Rydberg blockade on a king's graph with vacancies (27 atoms), at detuning Δ = 1

27 atoms sit on a square grid of spacing 1 (dots are empty):
  1  2  3  4  5  .
  6  7  8  .  9 10
  . 11 12 13 14 15
 16  . 17 18 19 20
 21  . 22  . 23 24
  . 25 26 27  .  .
A radius of 1.6 blockades 64 pairs. No such pair may be doubly excited. In units of half the Rabi frequency, H = −Σ σˣᵢ − Δk on the allowed configurations, where k counts excited atoms and Δ = 1. Bound the lowest energy E₀.

Bounds, including those on Hψ/ψ, ⟨k⟩ and the cliques' levels, are rounded outwards (lower ones down, upper ones up). Widths come from the printed bounds.

Keeping the blockade only inside the cliques {1,2,6,7}, {3,4,8}, {5}, {9,10,14,15}, {11,16}, {12,13,17,18}, {19,20,23,24}, {21,25}, {22,26,27} enlarges the space, which can only lower the energy. Each clique is then a superatom whose drive grows as √size, with lowest level −(1 + √(1 + 4×4))/2 > −2.562, −(1 + √(1 + 4×3))/2 > −2.303, −(1 + √(1 + 4×2))/2 = −2 and −(1 + √(1 + 4×1))/2 > −1.619, so E₀ ≥ −4×2.562 − 2×2.303 − 2×2 − 1.619 = −20.473.

Off-diagonal elements are ≤ 0, so E₀ ≥ min Hψ/ψ for any ψ > 0 (Barta). The N(k) configurations with k excitations leave at most F(k) atoms free to be excited. Take ψ = 0.77ᵏ. Then Hψ/ψ (last column) is lowest for an excited set that leaves the most free:
k | N | such a set | its free atoms | F | −k/0.77 − k − 0.77F ≥
0 | 1 | {} | {1…27} | 27 | −20.79
1 | 27 | {16} | {1…10,12,13,14,15,17,18,19,20,22…27} | 24 | −20.78
2 | 287 | {16,25} | {1…10,12,13,14,15,17,18,19,20,23,24,27} | 21 | −20.77
3 | 1557 | {16,25,27} | {1…10,12,13,14,15,17,18,19,20,24} | 19 | −21.53
4 | 4673 | {16,24,25,27} | {1…10,12,13,14,15,17,18} | 16 | −21.52
5 | 7860 | {1,3,16,25,27} | {5,9,10,12,13,14,15,17,18,19,20,24} | 12 | −20.74
6 | 7143 | {5,15,16,24,25,27} | {1,2,3,6,7,8,12,13,17,18} | 10 | −21.5
7 | 3172 | {1,3,5,15,24,25,27} | {11,12,13,16,17,18} | 6 | −20.72
8 | 550 | {1,3,5,15,16,24,25,27} | {12,13,17,18} | 4 | −21.47
9 | 27 | {1,3,5,11,13,15,21,22,23} | {} | 0 | −20.69
So this ψ gives E₀ ≥ −21.53. From above, ψ = 0.75ᵏ weights the rows by N×0.5625ᵏ ≈ 1, 15.2, 90.8, 277, 468, 443, 226, 56.5, 5.51, 0.152. The unrounded weights give ⟨k⟩ ≥ 4.365, so E₀ ≤ −(1 + 2/0.75)⟨k⟩ ≤ −16.00.

Now let ψ be any function of k. Barta gives E₀ ≥ −21.13 if every ratio r(k) = ψ(k+1)/ψ(k) has F(k)r(k) ≤ 21.13 − k − k/r(k−1). Rounding each down:
  r(0) = 21.13/27 → 0.78259
  r(1) = (21.13 − 1 − 1/0.78259)/24 → 0.7855
  r(2) = (21.13 − 2 − 2/0.7855)/21 → 0.7897
  r(3) = (21.13 − 3 − 3/0.7897)/19 → 0.75426
  r(4) = (21.13 − 4 − 4/0.75426)/16 → 0.73917
  r(5) = (21.13 − 5 − 5/0.73917)/12 → 0.78047
  r(6) = (21.13 − 6 − 6/0.78047)/10 → 0.74423
  r(7) = (21.13 − 7 − 7/0.74423)/6 → 0.78738
  r(8) = (21.13 − 8 − 8/0.78738)/4 → 0.74243
and finally 21.13 − 9 − 9/0.74243 ≈ 0.0076 ≥ 0. This is a tridiagonal eigenproblem with squared off-diagonals (k+1)F(k) = 27, 48, 63, 76, 80, 72, 70, 48, 36. Rayleigh's upper bound replaces F(k) by its mean (k+1)N(k+1)/N(k), giving 27, 2²×287/27 ≈ 42.5, 3²×1557/287 ≈ 48.8, 4²×4673/1557 ≈ 48.0, 5²×7860/4673 ≈ 42.1, 6²×7143/7860 ≈ 32.7, 7²×3172/7143 ≈ 21.8, 8²×550/3172 ≈ 11.1, 9²×27/550 ≈ 3.98.

Barta's and Rayleigh's bounds, each optimized separately, with parameters counted after symmetry and widths relative to the 7.8835 that driving provably gains below −9:
  ψ(k), from the two tridiagonal eigenvalues (9 parameters): [−21.1298, −16.0603], 64%
  a factor per excited atom (27 parameters, 0.6 s): [−19.8330, −16.7747], 39%
  × a function of k (35 parameters, 0.6 s): [−18.9670, −16.7870], 28%
  × a factor per free atom (60 parameters, 4 s): [−17.4344, −16.8686], 7.2%
  eigenvector (all 25,297 configurations): [−16.8836, −16.8835]

Eigenvectors also give E₀ ≥ −15.6237 at Δ = 0.75 and −18.2914 at 1.25. By concavity in Δ, the ground state's ⟨k⟩ lies between 4(16.8835 − 15.6237) = 5.0392 and 4(18.2914 − 16.8835) = 5.6316.